Two strictly correlated electrons in a triple dot

In the continuous plane, the density ρ is a sum of normalized Gaussians ∝ exp(−a|r − R|²) with centres R on the z axis: weight 0.7 with a = 1 at z = 0, weight 0.6 with a = 0.5 at z = 3 and weight 0.7 with a = 1 at z = 6. At distance d the two electrons repel with 1/d. V is the least mean repulsion of any plan, a joint distribution of their positions with density ρ.

Bounds on V are rounded outwards (lower ones down, upper ones up). Percentages come from the printed numbers.

Let s be the distance from the z axis. Each electron has ⟨z⟩ = 3, a variance of 6.95 in z, and ⟨s²⟩ = 0.650. The mean d² is at most 4(6.95 + 0.650), which would need a fixed centre of mass. As 1/d is falling and convex in d², V ≥ 0.1813, which misses by 9.9% of V (in percentages, the best upper bound below stands for V). Independent electrons would repel by 0.586 (uncertified).

Putting them on opposite sides of the axis keeps ρ and maximizes d² = (z − z′)² + (s + s′)², which leaves a transport problem in the half-plane of (z, s). On a mesh, a plan that pairs cells gives an upper bound. A bilinear Kantorovich potential with u(r) + u(r′) ≤ 1/d everywhere gives V ≥ ∫ρu. Both allow for the curvature of 1/d, at most 2/d³, inside the cells, and for the density beyond the mesh.
cells | V ≥ | V ≤ | gap/V | time
18×6 | 0.1896 | 0.2030 | 6.7% | 0.2 s
30×10 | 0.19887 | 0.20181 | 1.5% | 0.5 s
48×16 | 0.20056 | 0.20144 | 0.44% | 3 s
72×24 | 0.20096 | 0.20131 | 0.17% | 26 s
108×36 | 0.201098 | 0.201254 | 0.078% | 360 s

Moving the dots, with their shapes fixed (72×24 cells):
centres | V ≥ | V ≤
0, 0.75, 1.5 | 0.4325 | 0.4342
0, 1.5, 3 | 0.3231 | 0.3240
0, 4.5, 9 | 0.1457 | 0.1460

The rest is uncertified, from the finest mesh. For an electron at a given z, the table has the density per unit length, the mean number to its left, its partner's mean position and distance, u on and off the axis, and half the Hartree potential on the axis, which an independent partner would give. Only the potentials' slopes are comparable.
z | per length | number to the left | partner's z | distance | u, s = 0 | u, s = 0.6 | ½v_H
−1 | 0.15 | 0.06 | 3.4 | 4.6 | 0.044 | 0.041 | 0.53
0 | 0.40 | 0.35 | 5.2 | 5.4 | 0.083 | 0.081 | 0.79
1 | 0.18 | 0.66 | 6.0 | 5.3 | 0.116 | 0.113 | 0.65
2 | 0.15 | 0.79 | 6.2 | 4.7 | 0.155 | 0.151 | 0.58
3 | 0.24 | 1.00 | 2.9 | 4.7 | 0.201 | 0.196 | 0.62
4 | 0.15 | 1.21 | −0.2 | 4.7 | 0.155 | 0.151 | 0.58
5 | 0.18 | 1.34 | −0.04 | 5.3 | 0.116 | 0.113 | 0.65
6 | 0.40 | 1.65 | 0.8 | 5.4 | 0.083 | 0.081 | 0.79
7 | 0.15 | 1.94 | 2.6 | 4.6 | 0.044 | 0.040 | 0.53

The plan has a correlation coefficient of −0.64 along the axis and −0.95 across it. Its mean d² is 25.30, against the limit of 30.4, and d has mean 5.011 and spread 0.44. With 0.73 electrons below z = 1.5, both lie on one side of it with probability 0.27; the least possible is 0.27, and independence gives 0.54.